Raising a lower bound with T1 and T2 operators, a few at a time: 6 electrons in 5 orbitals of the anion N=NN=[C-]S

The anion CH₂N₃S⁻ (SMILES N=NN=[C-]S, with its heavy atoms numbered from the left). Bond lengths in Å: N3–C 1.24; C–S 1.86. We keep 6 electrons in 5 atom-centred combinations of RHF/6-31G orbitals, and freeze the other 40. They are 1 = sp(C→S), 2 = sp(S→C), 3 = p(N3), 4 = p(C), 5 = p(S).

Let a_p and b_p remove an up and a down electron from orbital p, and E_pq = a_p†a_q + b_p†b_q. Then H = Σ h_pq E_pq + ½ Σ (pq|rs) (E_pq E_rs − δ_qr E_ps) is defined by these rounded integrals, with h_pq = h_qp and (pq|rs) = (qp|rs) = (rs|pq). Any others are set to zero. That can drop small repulsion integrals, apart from their mean field, which we add to h. With that and the rounding, this H is only a model of the active space. Energies are in millihartree.
h11 = −1995, h22 = −2089, h33 = −1717, h44 = −1782, h55 = −1822, h12 = −344, h13 = −16, h14 = −20, h15 = 1, h23 = −4, h24 = −15, h25 = −1, h34 = −170, h45 = −72
(11|11) = 719, (11|22) = 380, (11|33) = 356, (11|44) = 580, (11|55) = 282, (22|22) = 562, (22|33) = 228, (22|44) = 307, (22|55) = 442, (33|33) = 728, (33|44) = 358, (33|55) = 188, (44|44) = 612, (44|55) = 248, (55|55) = 464
(12|12) = 12, (13|13) = 2, (14|14) = 47, (24|24) = 2, (25|25) = 41, (34|34) = 6, (45|45) = 2
(11|12) = 12, (11|14) = 6, (11|34) = −11, (22|12) = 27, (22|14) = 5, (22|23) = 3, (22|34) = −3, (22|35) = 2, (22|45) = 4, (33|12) = −8, (33|13) = 2, (33|14) = −2, (33|24) = 2, (33|34) = −14, (33|35) = 4, (33|45) = −4, (44|14) = 7, (44|25) = 2, (44|34) = −8, (44|45) = −6, (55|12) = 9, (55|14) = 3, (55|23) = 2, (55|35) = 2
(12|45) = 3, (13|14) = −3, (14|15) = 3, (14|24) = 2, (14|25) = 10, (15|24) = 2, (15|25) = 3, (24|25) = 5

E₀ is the lowest energy of this finite-basis H for 6 electrons with total spin 0. ⟨H⟩ is linear in the moments γ_pq = ⟨E_pq⟩ and Γ(pq|rs) = ⟨E_pq E_rs⟩ − δ_qr γ_ps, the spin-free one- and two-electron reduced density matrices (RDMs). As H is real, we can take the state to be real, with γ_pq = γ_qp and Γ(pq|rs) = Γ(rs|pq) = Γ(qp|sr). Minimizing ⟨H⟩ over all values of the moments that meet a chosen set of necessary conditions is a semidefinite program, and gives a lower bound (the variational 2-RDM method, or bootstrap).

Our operators are the excitations E_pq, the triplet excitations M_pq = √6 b_p†a_q, the singlet pairs S_pq = b_q a_p + b_p a_q, the triplet pairs T_pq = √6 a_q a_p, the hole pairs S† and T†, and c_p = √2 a_p and c†. The square roots only clear fractions. Averaging a state over all directions of its spin leaves γ and Γ unchanged, so we always do so, for trial states too. Then γ and Γ determine the averages of our operators' products, through ⟨a_p†a_q⟩ = γ_pq/2, ⟨a_p†b_r†b_s a_q⟩ = [2Γ(pq|rs) + Γ(ps|rq)]/6 and ⟨a_p†a_r†a_s a_q⟩ = [Γ(pq|rs) − Γ(ps|rq)]/6, and the same with a and b exchanged.

The N-representability conditions that we impose are:
- Sum rules, two for the number of electrons and one for the total spin: Σ γ_pp = 6, Σ_r Γ(pq|rr) = 5γ_pq and Σ_r Γ(pr|rq) = −γ_pq.
- The square O†O has ⟨O†O⟩ ≥ 0 for every real combination O of the operators in a chosen basis, so that their moment matrix ⟨A†B⟩ is positive semidefinite. It has a block for each type of operator, and the constant 1 counts as type E. Complete blocks give the P (S, T), Q (S†, T†) and G (E, M) conditions.

For a cubic operator O, the three-body terms cancel in the anticommutator {O†, O} = O†O + OO†, which we take as its square. So ⟨{O†, O}⟩ ≥ 0 is one more condition on the same moments (Erdahl). Cubic operators in the basis get blocks of their own, with entries ⟨{A†, B}⟩. The blocks Ec and Ma hold the products E_pq c_r (spin 1/2) and M_pq a_r (spin 3/2), and if complete they give the T2 condition. Sc and Ta hold S_pq c_r (spin 1/2) and T_pq a_r (spin 3/2), and give T1. Not all are independent, as S_pq c_r + S_qr c_p + S_rp c_q = 0.

This H is small enough to diagonalize, so we do that first. To make a trial state, we take the main kets of the exact lowest state, and optimize and round their amplitudes. This trial state, which we don't normalize, gives an upper bound. In its kets, pq creates the singlet pair a_p†b_q† + a_q†b_p†, and pp creates a_p†b_p†.
ψ = 1000|22 33 55⟩ + 983|12 33 55⟩ + 930|22 34 55⟩ + 845|12 34 55⟩ + 664|11 33 55⟩ + 506|11 34 55⟩ + 414|22 44 55⟩ + 341|12 44 55⟩ + 288|22 33 45⟩ − 239|22 35 44⟩ + 205|12 33 45⟩ + 194|11 44 55⟩ − 151|12 35 44⟩ + 101|11 33 45⟩ − 70|11 35 44⟩ + 48|22 33 44⟩ + 36|14 23 55⟩ + 26|13 22 55⟩ + 26|24 33 55⟩ + 25|12 33 44⟩ − 23|33 44 55⟩ − 22|11 23 55⟩ − 21|23 44 55⟩ − 19|11 22 33⟩ + 17|14 33 55⟩ − 15|13 44 55⟩ + 15|14 22 55⟩ − 13|11 22 34⟩ − 13|11 24 55⟩ + 11|13 22 45⟩ − 10|11 22 55⟩ + 10|11 33 44⟩ + 9|14 25 33⟩ + 5|11 22 35⟩ − 5|11 22 44⟩ − 5|11 23 45⟩ − 5|15 22 44⟩ + 4|14 22 35⟩ − 4|15 22 33⟩ − 4|25 33 44⟩
Its energy is U ≈ −7164.076, and its correlation energy, counted from the determinant of its most occupied natural orbitals, is 35. The orbitals hold 0.77, 1.23, 1.35, 0.71 and 1.94 electrons. By the gap we mean U minus the lower bound, and by a gain or loss a rise or fall of the lower bound. We also use E₀ to judge our progress and decide when to stop.

We start with every linear and quadratic operator in the basis. The bound is then −7164.909.

At each step we look for single operators or small groups that would rule out the current minimizer, and shortlist them, mainly by cheap estimates that use ψ. We try each candidate by solving again, and keep the one that raises the bound most per operator. Those that we show or work through are picked afterwards: the winner, and a sample that favours large gains and violations. Choices are made before rounding, and ties or very near ties are broken arbitrarily. Gains, losses and computed bounds follow from the rounded gaps, so a very small gain or loss shows as zero. Moments, matrix entries, weights and other diagnostics are each rounded from unrounded values, so they can disagree in the last digits, or show as zero when small. Numbers are computed in floating point unless they are called proved. Proved bounds are rounded outwards, and the windows between them come from the printed numbers, as do percentages. By the minimizer we mean the optimal moments, taken near their analytic centre if they aren't unique.

The dual solution is a certificate: it writes ⟨H⟩ as the bound plus nonnegative terms, such as weighted squares. A term's slack is its value in ψ, so the slacks add up to the gap and show where the bound, or ψ, falls short. In a tight certificate, an operator's square can therefore have a large weight only if the operator nearly annihilates ψ. A certificate's split into squares isn't unique, so squares that we quote in different places can come from different splits.

Step 1. The gap is 0.833. We try 22 candidates, and show 6.
Terms with most slack, taking at most one from each block: the square of E52 + 0.72 E41 + 0.47 E51 + 0.32 E32 + … with weight 102 has 0.19; the square of T12† + 0.29 T34† − 0.14 T35† + 0.08 T45† + … with weight 97 has 0.17; the square of M34 + 0.77 M21 + 0.69 M44 − 0.63 M43 + … with weight 17 has 0.05.
The off-diagonal moments that lower the minimizer's energy most, relative to ψ, are Γ(14|41) = −0.288 (−0.276 in ψ; coefficient 47 in ⟨H⟩, counting every term with this moment), Γ(14|14) = −0.009 (−0.005 in ψ; coefficient 47 in ⟨H⟩), Γ(25|25) = −0.010 (−0.006 in ψ; coefficient 41 in ⟨H⟩) and Γ(11|34) = 0.6708 (0.6690 in ψ; coefficient −22 in ⟨H⟩).
Gains from some candidates: E14c3, E14c4, E23c3 and E23c4 → 0.009; E31c2, E32c1, E32c3, E41c1 and E41c2 → 0.013; E32c1, E32c2, E41c2, E42c1 and E51c2 → 0.038; M21a2, M31a3, M31a5 and M32a4 → 0.114; M21a2, M31a3, M31a5, M32a4 and M41a3 → 0.185; S14c3, S22c1, S23c4, S23c5 and S33c1 → 0.056.
A larger group can help where its members can't. So when progress is slow, we may also add many of a block's operators at once, and repeatedly drop those that the certificate needs least. Of the groups along the way that are small enough for one step (never over 14) and keep over 15% of the gain that the pruning starts with, we take the one that gains most per operator. Blocks that are hardly violated or lack fewer than four operators are left out. A dash means that the operators added gain too little to be worth pruning, or that pruning left no such group. In block Ec the pruning starts from only 64 of the missing operators.
block | lowest eigenvalue if complete | missing operators | gain from all | group left by pruning | its gain | per operator
Ec | −0.011 | 125 | 0.816 | E11c4, E14c1, E22c4, E24c2, E31c2, E32c1, E34c1, E41c1, E51c2 | 0.243 | 0.027
Ma | −0.0094 | 50 | 0.701 | M21a2, M21a4, M32a4, M41a4, M52a4 | 0.242 | 0.048
Sc | −0.011 | 50 | 0.696 | S11c2, S11c3, S13c2, S14c2, S22c4, S23c1, S24c1, S33c2, S33c4, S34c5, S44c3, S44c5 | 0.223 | 0.019
We keep M21a2, M21a4, M32a4, M41a4 and M52a4.

If a square averages to −v at the minimizer, forcing it up to zero should raise the bound by about kv²/2, where k is its stiffness. A new operator often gains more than that, since it allows other squares too. One extra solve gives the stiffness of every square: 1/k = gᵀ(∇²Φ)⁻¹g, where g is the gradient of that average with respect to the independent moments, and Φ = −μ Σ log det is the interior-point solver's barrier, summed over the blocks and scalar inequalities, at the central path's point with μ = gap/200.

Step 2. The gap is 0.591. We try 47 candidates, and show 8.
Slack in each block or other part of the certificate, leaving out any that rounds to zero: E 0.29, M 0.06, S 0.03, S† 0.08, T† 0.05, Ma 0.08.
Terms with most slack: the square of E22 − 0.71 E21 − 0.54 E44 − 0.45 E33 + … with weight 219 has 0.12; the square of M21a2 + 0.1 M41a4 + 0.09 M32a4 + … with weight 132 has 0.08; the square of S12† + 0.93 S22† + 0.39 S11† + 0.24 S55† + … with weight 66 has 0.05.
Off the diagonal, the energy is lowered most by Γ(14|14) = −0.010 (−0.005 in ψ; coefficient 47 in ⟨H⟩), Γ(14|41) = −0.281 (−0.276 in ψ; coefficient 47 in ⟨H⟩), γ13 = 0.016 (0.008 in ψ; coefficient −32 in ⟨H⟩) and Γ(25|25) = −0.0091 (−0.0059 in ψ; coefficient 41 in ⟨H⟩).
The minimizer has Γ(24|42) = −0.429 (−0.433 in ψ; coefficient 2 in ⟨H⟩). For A = M23a4, B = M23a5, C = M21a4 and D = M41a4,
⟨{A†, A}⟩ = 3γ22 − 2Γ(22|33) − 2Γ(22|44) − Γ(23|32) − Γ(24|42) + Γ(33|44) − Γ(34|43) = 0.04966
⟨{A†, B}⟩ = −2Γ(22|45) − Γ(24|52) + Γ(33|45) − Γ(34|53) = 0.27403, ⟨{B†, B}⟩ = 3γ22 − 2Γ(22|33) − 2Γ(22|55) − Γ(23|32) − Γ(25|52) + Γ(33|55) − Γ(35|53) = 1.5664
⟨{A†, C}⟩ = −Γ(12|23) − 2Γ(13|22) + Γ(13|44) − Γ(14|43) = −0.0358, ⟨{B†, C}⟩ = Γ(13|45) − Γ(15|43) = 0.028, ⟨{C†, C}⟩ = 3γ22 − 2Γ(11|22) + Γ(11|44) − Γ(12|21) − Γ(14|41) − 2Γ(22|44) − Γ(24|42) = 1.44
⟨{A†, D}⟩ = −2Γ(13|24) − Γ(14|23) = −0.0419, ⟨{B†, D}⟩ = 0, ⟨{C†, D}⟩ = 3γ24 − 2Γ(11|24) − Γ(12|41) − 3Γ(24|44) = −0.01, ⟨{D†, D}⟩ = 3γ44 − Γ(11|44) − 2Γ(14|41) − 3Γ(44|44) = 1.76
So O = A − 0.18B + 0.03C + 0.02D has ⟨{O†, O}⟩ = −0.00038, against 0.0014 in ψ.
Adding M23a4 and M23a5 would give the enlarged matrix the lowest eigenvalue −0.0028, whose eigenvector's square has stiffness 17000, which suggests a gain of 0.067. They gain 0.093, and separately they gain 0.009 and 0.000.
Other candidates:
add | lowest eigenvector of the enlarged matrix | eigenvalue −v | eigenvector's square in ψ | k | kv²/2 | gain
M11a2, M13a4, M23a4 | 0.6 M21a2 + 0.6 M23a4 + 0.4 M13a4 + 0.2 M11a2 + … | −0.0028 | 0.0013 | 25000 | 0.10 | 0.136
M11a3 | M21a2 + 0.1 M41a4 + 0.08 M32a4 − 0.03 M11a3 + … | −0.00059 | 0.00067 | 140000 | 0.024 | 0.044
M12a3 | M21a2 + 0.1 M41a4 + 0.08 M32a4 − 0.019 M12a3 + … | −0.00053 | 0.00067 | 150000 | 0.021 | 0.038
M12a4 | M21a2 + 0.1 M41a4 + 0.09 M32a4 − 0.03 M12a4 + … | −0.00025 | 0.00059 | 260000 | 0.008 | 0.017
M13a4, M23a4 | 0.7 M23a4 + 0.6 M21a2 + 0.4 M13a4 + 0.2 M41a4 + … | −0.0026 | 0.0013 | 19000 | 0.064 | 0.119
M42a3 | M21a2 + 0.2 M41a4 + 0.1 M32a4 − 0.03 M42a3 + … | −0.00030 | 0.00038 | 880000 | 0.040 | 0.034
M51a2 | 0.9 M21a2 − 0.4 M51a2 + 0.1 M41a4 + 0.1 M32a4 + … | −0.00023 | 0.00071 | 81000 | 0.002 | 0.006
We keep M13a4 and M23a4. The new certificate has M13a4 in the square of M21a2 + 0.39 M23a4 + 0.24 M13a4 + 0.13 M41a4 + …, with weight 105.

Step 3. The gap is 0.472. We try 40 candidates, and show 5.
Gains from some candidates: M11a2 → 0.017; M12a4 → 0.003; M22a5 → 0.021; M31a5 → 0.017; M52a5 → 0.009.
We again add many operators at once and prune them. In block Ec the pruning starts from only 64 of the missing operators.
block | lowest eigenvalue if complete | missing operators | gain from all | group left by pruning | its gain | per operator
Ec | −0.0048 | 125 | 0.455 | – | – | –
Ma | −0.0047 | 43 | 0.340 | M11a2, M13a5, M22a4, M31a4, M31a5, M41a3 | 0.126 | 0.021
Sc | −0.0059 | 50 | 0.335 | S11c4, S13c2, S14c2, S22c3, S23c1, S24c1, S33c4, S33c5, S34c5, S44c1, S44c3, S44c5, S55c3, S55c4 | 0.119 | 0.0085
We keep M11a2, M13a5, M22a4, M31a4, M31a5 and M41a3.

Step 4. The gap is 0.346. We try 42 candidates, and show 6.
Slack by part: E 0.173, M 0.049, S 0.014, S† 0.041, T† 0.035, Ma 0.034.
add | eigenvector | −v | in ψ | k | kv²/2 | gain
M12a3 | 0.7 M11a2 − 0.3 M21a2 + 0.3 M13a4 + 0.03 M12a3 + … | −0.00037 | 0.0010 | 42000 | 0.003 | 0.002
M23a5 | 0.7 M23a4 − 0.4 M13a4 − 0.3 M23a5 + 0.3 M41a4 + … | −0.0016 | 0.0013 | 15000 | 0.019 | 0.027
M23a5, M31a3 | 0.5 M23a4 − 0.4 M31a3 − 0.4 M13a4 − 0.3 M41a3 + … | −0.0028 | 0.0010 | 10000 | 0.039 | 0.042
M42a3, M42a4 | 0.7 M11a2 − 0.4 M32a4 + 0.3 M42a4 − 0.3 M41a4 + … | −0.0022 | 0.00085 | 13000 | 0.031 | 0.044
M42a4 | 0.9 M11a2 + 0.2 M42a4 − 0.2 M41a4 + 0.2 M31a4 + … | −0.0013 | 0.00063 | 22000 | 0.019 | 0.028
M51a5 | 0.5 M21a2 + 0.5 M51a5 − 0.4 M11a2 + 0.3 M41a4 + … | −0.00067 | 0.00078 | 65000 | 0.015 | 0.013
We keep M42a4, which takes two electrons from sp(S→C) and p(C) and puts one into p(C).

Step 5. The gap is 0.318. We try 41 candidates, and show 11.
The minimizer has Γ(13|31) = −0.5069 (−0.5093 in ψ; coefficient 2 in ⟨H⟩). For A = M31a2, B = M31a4, C = M22a4 and D = M31a5,
⟨{A†, A}⟩ = 3γ33 + Γ(11|22) − 2Γ(11|33) − Γ(12|21) − Γ(13|31) − 2Γ(22|33) − Γ(23|32) = 0.00087
⟨{A†, B}⟩ = Γ(11|24) − Γ(12|41) − Γ(23|34) − 2Γ(24|33) = −0.0331, ⟨{B†, B}⟩ = 3γ33 − 2Γ(11|33) + Γ(11|44) − Γ(13|31) − Γ(14|41) − 2Γ(33|44) − Γ(34|43) = 1.45
⟨{A†, C}⟩ = Γ(13|24) + 2Γ(14|23) = 0.0185, ⟨{B†, C}⟩ = −2Γ(12|23) − Γ(13|22) = 0.04, ⟨{C†, C}⟩ = 3γ22 − 3Γ(22|22) − Γ(22|44) − 2Γ(24|42) = 1.61
⟨{A†, D}⟩ = Γ(11|25) − Γ(12|51) − Γ(23|35) − 2Γ(25|33) = 0.0133, ⟨{B†, D}⟩ = Γ(11|45) − Γ(14|51) − 2Γ(33|45) − Γ(34|53) = −0.22, ⟨{C†, D}⟩ = 0, ⟨{D†, D}⟩ = 3γ33 − 2Γ(11|33) + Γ(11|55) − Γ(13|31) − Γ(15|51) − 2Γ(33|55) − Γ(35|53) = 0.76
So O = A + 0.02B − 0.01C − 0.01D has ⟨{O†, O}⟩ = −0.00020, against 0.00056 in ψ.
Adding M31a2 would give eigenvalue −0.00039 and stiffness 41000, so we expect 0.003. It gains 0.011.
Other candidates:
add | eigenvector | −v | in ψ | k | kv²/2 | gain
M12a3 | 0.8 M11a2 + 0.3 M13a4 − 0.3 M21a2 + 0.03 M12a3 + … | −0.00035 | 0.00039 | 120000 | 0.007 | 0.007
M12a5 | 0.8 M11a2 − 0.4 M21a2 − 0.2 M41a4 − 0.016 M12a5 + … | −0.00050 | 0.00037 | 91000 | 0.011 | 0.008
M23a5 | 0.6 M23a4 − 0.5 M13a4 − 0.3 M23a5 + 0.3 M41a4 + … | −0.0013 | 0.00092 | 19000 | 0.016 | 0.017
M23a5, M31a3 | 0.5 M23a4 − 0.5 M13a4 − 0.5 M31a3 − 0.3 M23a5 + … | −0.0023 | 0.00084 | 12000 | 0.032 | 0.036
M23a5, M31a3, M52a3 | 0.5 M31a3 − 0.4 M23a4 + 0.4 M13a4 + 0.3 M41a3 + … | −0.0026 | 0.00054 | 11000 | 0.037 | 0.063
M24a5 | 0.6 M11a2 − 0.6 M21a2 − 0.3 M41a4 + 0.07 M24a5 + … | −0.00018 | 0.00094 | 82000 | 0.001 | 0.001
M31a3, M52a3 | 0.6 M31a3 + 0.4 M41a3 − 0.4 M21a2 + 0.3 M31a4 + … | −0.0017 | 0.00042 | 26000 | 0.038 | 0.047
M42a3 | 0.6 M11a2 − 0.4 M32a4 − 0.3 M41a4 − 0.2 M42a3 + … | −0.0010 | 0.00080 | 27000 | 0.014 | 0.016
M51a4 | 0.7 M21a2 + 0.6 M11a2 + 0.2 M13a4 + 0.03 M51a4 + … | −0.000092 | 0.00014 | 1400000 | 0.006 | 0.008
M52a3 | 0.8 M11a2 + 0.6 M21a2 − 0.1 M13a4 − 0.07 M52a3 + … | −0.00015 | 0.00029 | 440000 | 0.005 | 0.010
We keep M31a3 and M52a3. To see why M31a3 and M41a4 go together, note that (M31a3)†|22 34 55⟩ = −(M41a4)†|22 34 55⟩. So this ket of ψ is annihilated by the adjoint of M31a3 + M41a4. Its square averages to 0.19 in ψ, against 1.6 for M31a3 alone. The new certificate has M31a3 in the square of M31a3 + 0.67 M41a3 + 0.44 M41a4 − 0.44 M21a2 + …, with weight 25.

Step 6. The gap is 0.271. We try 38 candidates, and show 9.
Terms with most slack: the square of E11 + 0.85 E44 + 0.82 E21 − 1.36 + … with weight 139 has 0.08; the square of M21a2 + 0.88 M11a2 + 0.75 M13a4 + 0.63 M23a4 + … with weight 32 has 0.018.
For A = M31a2, B = M31a4, C = M22a4 and D = M41a3,
⟨{A†, A}⟩ = 3γ33 + Γ(11|22) − 2Γ(11|33) − Γ(12|21) − Γ(13|31) − 2Γ(22|33) − Γ(23|32) = 0.00091
⟨{A†, B}⟩ = Γ(11|24) − Γ(12|41) − Γ(23|34) − 2Γ(24|33) = −0.0322, ⟨{B†, B}⟩ = 3γ33 − 2Γ(11|33) + Γ(11|44) − Γ(13|31) − Γ(14|41) − 2Γ(33|44) − Γ(34|43) = 1.45
⟨{A†, C}⟩ = Γ(13|24) + 2Γ(14|23) = 0.0191, ⟨{B†, C}⟩ = −2Γ(12|23) − Γ(13|22) = 0.04, ⟨{C†, C}⟩ = 3γ22 − 3Γ(22|22) − Γ(22|44) − 2Γ(24|42) = 1.61
⟨{A†, D}⟩ = −3Γ(23|43) = 0.0261, ⟨{B†, D}⟩ = −3Γ(34|34) = −0.77, ⟨{C†, D}⟩ = 0, ⟨{D†, D}⟩ = 3γ44 + Γ(11|33) − 2Γ(11|44) − Γ(13|31) − Γ(14|41) − 2Γ(33|44) − Γ(34|43) = 1.17
So O = A + 0.02B − 0.01C − 0.01D has ⟨{O†, O}⟩ = −0.00013, against 0.00050 in ψ.
Adding M31a2 would give eigenvalue −0.00045 and stiffness 23000, so we expect 0.002. It gains 0.009.
Other candidates:
add | eigenvector | −v | in ψ | k | kv²/2 | gain
M11a5 | 0.7 M11a2 + 0.4 M31a3 + 0.4 M41a3 − 0.016 M11a5 + … | −0.00025 | 0.00022 | 140000 | 0.004 | 0.009
M12a3 | 0.7 M11a2 + 0.4 M31a3 + 0.4 M41a3 + 0.03 M12a3 + … | −0.00022 | 0.00021 | 250000 | 0.006 | 0.011
M22a5 | 0.7 M11a2 + 0.4 M31a3 + 0.4 M41a3 + 0.015 M22a5 + … | −0.00024 | 0.00022 | 140000 | 0.004 | 0.008
M23a5 | 0.7 M23a4 − 0.4 M13a4 − 0.4 M31a3 − 0.3 M23a5 + … | −0.0010 | 0.00049 | 13000 | 0.007 | 0.016
M23a5, M32a5, M42a3 | 0.5 M23a4 + 0.4 M32a4 − 0.4 M13a4 − 0.3 M41a3 + … | −0.0016 | 0.00027 | 5400 | 0.007 | 0.032
M24a5 | 0.6 M31a3 + 0.5 M41a3 + 0.3 M31a4 + 0.06 M24a5 + … | −0.00014 | 0.00042 | 110000 | 0.001 | 0.003
M32a3 | 0.6 M41a3 + 0.5 M31a4 + 0.3 M31a3 + 0.3 M32a3 + … | −0.00036 | 0.00039 | 87000 | 0.006 | 0.010
M42a3 | 0.4 M32a4 − 0.4 M11a2 − 0.4 M41a3 + 0.3 M42a3 + … | −0.00055 | 0.00044 | 35000 | 0.005 | 0.012
We keep M23a5, which takes two electrons from p(N3) and p(S) and puts one into sp(S→C). Note that M23a4|12 33 45⟩ = M23a5|12 33 55⟩ and M23a4|14 25 33⟩ = −M23a5|12 33 55⟩. In ψ, |12 33 45⟩, |14 25 33⟩ and |12 33 55⟩ have amplitudes 205, 9 and 983, so they cancel in M23a4 − 0.2 M23a5. Its square averages to 0.0032 in ψ, against 0.051 for M23a4 alone. The new certificate has M23a5 in the square of M23a4 − 0.25 M23a5 − 0.2 M31a3 − 0.1 M13a5 + …, with weight 45, and its cross terms with M23a5 supply −4.5 of the coefficient −16 of Γ(12|33) in ⟨H⟩.

Step 7. The gap is 0.255. We try 37 candidates, and show 8.
Slack by part: E 0.144, M 0.024, S 0.005, S† 0.032, T† 0.015, Ma 0.035.
add | eigenvector | −v | in ψ | k | kv²/2 | gain
M31a2 | 0.8 M31a2 − 0.4 M11a2 + 0.2 M13a4 − 0.2 M21a2 + … | −0.00034 | 0.00030 | 19000 | 0.001 | 0.008
M32a3 | 0.6 M41a3 + 0.4 M31a4 + 0.3 M31a3 + 0.3 M32a3 + … | −0.00030 | 0.00025 | 110000 | 0.005 | 0.007
M33a4 | 0.7 M23a4 − 0.5 M13a4 − 0.4 M23a5 + 0.04 M33a4 + … | −0.000076 | 0.00022 | 170000 | <0.001 | 0.001
M42a3 | 0.4 M32a4 − 0.4 M11a2 − 0.4 M41a3 + 0.3 M42a3 + … | −0.00039 | 0.00032 | 40000 | 0.003 | 0.008
M42a3, M42a5 | 0.5 M32a4 − 0.5 M21a2 + 0.4 M42a3 − 0.3 M42a4 + … | −0.00065 | 0.00015 | 38000 | 0.008 | 0.021
M42a3, M42a5, M43a4 | 0.5 M32a4 − 0.4 M21a2 + 0.4 M42a3 − 0.3 M42a4 + … | −0.00074 | 0.00012 | 39000 | 0.011 | 0.027
M51a3 | 0.6 M11a2 + 0.6 M21a2 + 0.3 M23a4 − 0.05 M51a3 + … | −0.000086 | 0.00011 | 1000000 | 0.004 | 0.006
M54a5 | 0.6 M13a4 − 0.5 M23a4 + 0.3 M23a5 − 0.04 M54a5 + … | −0.000080 | 0.00020 | 160000 | 0.001 | 0.001
We keep M42a3 and M42a5.

Step 8. The gap is 0.234. We try 34 candidates, and show 9.
For A = M31a2, B = M32a4, C = M42a3 and D = M22a4,
⟨{A†, A}⟩ = 3γ33 + Γ(11|22) − 2Γ(11|33) − Γ(12|21) − Γ(13|31) − 2Γ(22|33) − Γ(23|32) = 0.00100
⟨{A†, B}⟩ = Γ(12|24) + Γ(13|34) − Γ(14|22) + 2Γ(14|33) = 0.0204, ⟨{B†, B}⟩ = 3γ33 − 2Γ(22|33) + Γ(22|44) − Γ(23|32) − Γ(24|42) − 2Γ(33|44) − Γ(34|43) = 1.17
⟨{A†, C}⟩ = 3Γ(13|43) = 0.0101, ⟨{B†, C}⟩ = −3Γ(34|34) = −0.774, ⟨{C†, C}⟩ = 3γ44 + Γ(22|33) − 2Γ(22|44) − Γ(23|32) − Γ(24|42) − 2Γ(33|44) − Γ(34|43) = 1.45
⟨{A†, D}⟩ = Γ(13|24) + 2Γ(14|23) = 0.0183, ⟨{B†, D}⟩ = 3γ23 − 3Γ(22|23) − 2Γ(23|44) − Γ(24|43) = −0.01, ⟨{C†, D}⟩ = −3Γ(24|34) = −0.01, ⟨{D†, D}⟩ = 3γ22 − 3Γ(22|22) − Γ(22|44) − 2Γ(24|42) = 1.61
So O = A − 0.03B − 0.025C − 0.01D has ⟨{O†, O}⟩ = −0.00015, against 0.00049 in ψ.
Adding M31a2 would give eigenvalue −0.00063 and stiffness 20000, so we expect 0.004. It gains 0.015.
Gains from other candidates: M11a3 → 0.009; M12a3 → 0.005; M22a3 → 0.009; M33a5 → 0.004; M41a2 → 0.005; M41a5 → 0.006; M51a4 → 0.003; M53a5 → 0.004.
We keep M31a2, which takes two electrons from sp(C→S) and sp(S→C) and puts one into p(N3). The new certificate has M31a2 in the square of M23a4 + 0.77 M31a2 + 0.59 M13a4 − 0.1 M32a4 + …, with weight 53, and its cross terms with M31a2 supply 7.8 of the coefficient 10 of Γ(14|22) in ⟨H⟩.

Step 9. The gap is 0.219. We try 34 candidates, and show 10.
add | eigenvector | −v | in ψ | k | kv²/2 | gain
M11a4 | 0.7 M31a2 + 0.4 M11a4 + 0.4 M22a4 − 0.3 M32a4 + … | −0.00020 | 0.00018 | 160000 | 0.003 | 0.006
M11a5 | 0.8 M11a2 − 0.4 M21a2 + 0.2 M31a3 − 0.018 M11a5 + … | −0.00038 | 0.00014 | 92000 | 0.007 | 0.009
M12a3 | 0.7 M11a2 − 0.3 M21a2 + 0.3 M32a4 + 0.04 M12a3 + … | −0.00033 | 0.00017 | 170000 | 0.009 | 0.010
M12a5 | 0.8 M11a2 − 0.4 M21a2 + 0.2 M31a3 − 0.016 M12a5 + … | −0.00039 | 0.00014 | 93000 | 0.007 | 0.009
M21a5 | 0.8 M11a2 − 0.5 M21a2 + 0.2 M31a3 + 0.03 M21a5 + … | −0.00037 | 0.00014 | 93000 | 0.006 | 0.009
M22a3 | 0.6 M11a2 − 0.5 M21a2 + 0.3 M32a4 − 0.04 M22a3 + … | −0.00029 | 0.00013 | 160000 | 0.007 | 0.009
M22a3, M32a3 | 0.4 M11a2 + 0.4 M32a4 − 0.4 M21a2 + 0.4 M32a3 + … | −0.00048 | 0.00013 | 77000 | 0.009 | 0.017
M32a3 | 0.5 M32a3 + 0.4 M41a3 + 0.4 M32a4 − 0.3 M31a2 + … | −0.00026 | 0.00022 | 150000 | 0.005 | 0.008
M41a5 | 0.5 M41a4 − 0.4 M41a3 + 0.4 M32a4 − 0.2 M41a5 + … | −0.00018 | 0.00014 | 160000 | 0.003 | 0.004
M51a3 | 0.5 M32a4 − 0.4 M31a2 + 0.3 M23a4 − 0.08 M51a3 + … | −0.00017 | 0.00020 | 330000 | 0.005 | 0.007
We keep M12a3, which takes two electrons from sp(S→C) and p(N3) and puts one into sp(C→S).

Step 10. The gap is 0.209. We try 33 candidates, and show 6.
add | eigenvector | −v | in ψ | k | kv²/2 | gain
M11a3 | 0.7 M31a2 − 0.4 M21a2 + 0.3 M11a2 + 0.05 M11a3 + … | −0.00024 | 0.00019 | 320000 | 0.009 | 0.009
M11a4 | 0.5 M31a2 + 0.4 M22a4 + 0.4 M11a4 + 0.4 M11a2 + … | −0.00031 | 0.00013 | 170000 | 0.008 | 0.009
M12a5, M21a3 | 0.7 M31a2 + 0.5 M11a2 − 0.3 M21a2 − 0.2 M41a3 + … | −0.00041 | 0.00018 | 140000 | 0.012 | 0.013
M21a3 | 0.8 M31a2 + 0.4 M11a2 − 0.3 M41a3 + 0.08 M21a3 + … | −0.00024 | 0.00028 | 170000 | 0.005 | 0.005
M44a5 | 0.5 M32a4 + 0.5 M23a4 − 0.3 M21a2 − 0.009 M44a5 + … | −0.000080 | 0.00014 | 370000 | 0.001 | 0.002
M51a3 | 0.5 M32a4 − 0.4 M31a2 + 0.3 M11a2 − 0.08 M51a3 + … | −0.00016 | 0.000089 | 500000 | 0.006 | 0.009
We keep M11a3, which takes two electrons from sp(C→S) and p(N3) and puts one into sp(C→S).

Step 11. The gap is 0.200. We try 32 candidates, and show 10.
Terms with most slack: the square of E11 + 0.87 E21 + 0.72 E44 − 1.3 + … with weight 147 has 0.08; the square of S23† + 0.65 S13† + 0.65 S15† + 0.51 S14† + … with weight 37 has 0.022.
add | eigenvector | −v | in ψ | k | kv²/2 | gain
M14a5 | 0.6 M23a4 − 0.4 M31a3 + 0.3 M32a4 + 0.019 M14a5 + … | −0.000029 | 0.00015 | 530000 | <0.001 | 0.002
M22a3 | 0.5 M13a4 − 0.5 M11a3 − 0.4 M22a3 − 0.3 M23a4 + … | −0.00033 | 0.00018 | 19000 | 0.001 | 0.003
M33a4, M43a4, M43a5 | 0.5 M43a4 − 0.5 M13a4 + 0.5 M33a4 + 0.3 M23a4 + … | −0.00049 | 0.00015 | 14000 | 0.002 | 0.006
M33a5 | 0.6 M23a4 + 0.4 M32a4 − 0.4 M13a4 + 0.009 M33a5 + … | −0.000090 | 0.00016 | 250000 | 0.001 | 0.003
M41a2 | 0.7 M41a2 + 0.7 M11a2 − 0.2 M21a2 − 0.2 M31a2 + … | −0.00045 | 0.00028 | 13000 | 0.001 | 0.001
M43a4 | 0.5 M23a4 + 0.5 M32a4 − 0.3 M13a4 − 0.03 M43a4 + … | −0.000078 | 0.00014 | 350000 | 0.001 | 0.003
M51a2 | 0.9 M31a2 + 0.3 M51a2 + 0.2 M11a2 − 0.1 M13a4 + … | −0.00010 | 0.00018 | 230000 | 0.001 | 0.003
M51a3 | 0.6 M11a2 + 0.5 M32a4 + 0.3 M13a4 − 0.07 M51a3 + … | −0.00011 | 0.000056 | 800000 | 0.005 | 0.006
M52a5 | 0.5 M11a2 − 0.4 M52a5 − 0.3 M21a2 + 0.3 M41a3 + … | −0.00014 | 0.000043 | 420000 | 0.004 | 0.005
M54a5 | 0.6 M23a4 − 0.4 M13a4 + 0.4 M32a4 + 0.05 M54a5 + … | −0.000094 | 0.00016 | 240000 | 0.001 | 0.003
We keep M51a3, which takes two electrons from sp(C→S) and p(N3) and puts one into p(S).

In tables, O combines the new operators, and perhaps some already in the basis, so that its square has a negative average at the minimizer.

Steps 12 to 15, showing only what we keep:
step | gap | add | O | ⟨{O†, O}⟩ | in ψ | gain
12 | 0.194 | M51a4 | (no short one found with round coefficients and a sizeable violation) | – | – | 0.006
13 | 0.188 | M53a5 | (no short one found with round coefficients and a sizeable violation) | – | – | 0.006
14 | 0.182 | M32a3 | (no short one found with round coefficients and a sizeable violation) | – | – | 0.004
15 | 0.178 | M41a5 | (no short one found with round coefficients and a sizeable violation) | – | – | 0.003

Step 16. The gap is 0.175. We try 29 candidates, and show 4.
Gains from some candidates: M12a5 → 0.003; M43a4 → 0.002; M51a2 → 0.003; M54a5 → 0.001.
We again add many operators at once and prune them. In block Ec the pruning starts from only 64 of the missing operators.
block | lowest eigenvalue if complete | missing operators | gain from all | group left by pruning | its gain | per operator
Ec | −0.0019 | 125 | 0.158 | – | – | –
Ma | −0.00073 | 23 | 0.043 | M12a4, M21a3, M21a5, M33a5, M34a5, M41a2, M43a5, M44a5, M51a2 | 0.027 | 0.0030
Sc | −0.0011 | 50 | 0.044 | S11c3, S11c5, S14c2, S14c5, S23c4, S24c1, S33c4, S33c5, S44c1, S44c3, S44c5, S55c3, S55c4 | 0.009 | 0.0007
We keep M12a4, M21a3, M21a5, M33a5, M34a5, M41a2, M43a5, M44a5 and M51a2.

Steps 17 and 18, showing only what we keep:
step | gap | add | O | ⟨{O†, O}⟩ | in ψ | gain
17 | 0.148 | M12a5, M22a5 | (no short one found with round coefficients and a sizeable violation) | – | – | 0.008
18 | 0.140 | M24a5 | (no short one found with round coefficients and a sizeable violation) | – | – | 0.002

At steps 11, 15, 17 and 18 we also tried adding many operators at once and pruning them, but got no better small group. With 39 operators added, the bound is −7164.214 and the gap is 0.138. We stop here, after trying two more steps and undoing them, because they gain little per operator. The first one's best candidate, M32a5, would gain only 0.001. Adding many operators at once and pruning them gives no better small group.

To judge what completing one block would gain, we can add up kv²/2 over the negative eigenvectors that it would have at the last minimizer:
block | lowest eigenvalue | Σ kv²/2 | gain
Ec | −0.0018 | 0.10 | 0.121
Ma | −0.00016 | 0.004 | 0.006
Sc | −0.00042 | 0.011 | 0.013
Ta | 0 | 0 | 0.000
Completing every cubic block would leave a gap of 0.016.

The sum-of-squares certificate for the conditions that we chose, rounded to rational numbers and verified in exact arithmetic, proves E₀ ≥ −7164.215. These are some of its main squares:
weight | operator | slack
88 | M21a2 − 0.27 M42a3 − 0.26 M32a4 − 0.19 M41a3 + … | 0.005
57 | M23a4 + 0.53 M13a4 − 0.23 M41a4 + 0.19 M31a4 + … | 0.003
48 | M31a2 − 0.71 M22a5 + 0.65 M21a5 − 0.38 M33a5 + … | 0.004
34 | M51a2 − 0.95 M34a5 + 0.56 M33a5 − 0.51 M44a5 + … | 0.009
33 | M32a4 + 0.8 M11a2 − 0.79 M31a3 + 0.53 M42a3 + … | 0.002
2.5 | M11a2 + 0.84 M22a5 − 0.84 M21a5 + 0.49 M44a5 + … | 0.0003
Note that M34a5|12 44 55⟩ = M33a5|12 34 55⟩. These kets have amplitudes 341 and 845 in ψ, so they cancel in M34a5 − 0.4 M33a5. Its square averages to 0.0033 in ψ, against 0.28 for M34a5 alone.
Note that (M32a4)†|12 33 55⟩ = (M31a3)†|22 34 55⟩. These kets have amplitudes 983 and 930 in ψ, so they cancel in the adjoint of M32a4 − 1.1 M31a3. Its square averages to 0.29 in ψ, against 1.2 for M32a4 alone.
Note that M21a5|11 34 55⟩ = M22a5|12 34 55⟩. These kets have amplitudes 506 and 845 in ψ, so they cancel in M21a5 − 0.6 M22a5. Its square averages to 0.19 in ψ, against 0.74 for M21a5 alone.

With the trial state, we have proved −7164.215 ≤ E₀ ≤ −7164.076, a window of 0.139, or 0.40% of ψ's correlation energy. Our earlier diagonalization gave E₀ ≈ −7164.089, so the lower bound is off by 0.126 and the upper by 0.013.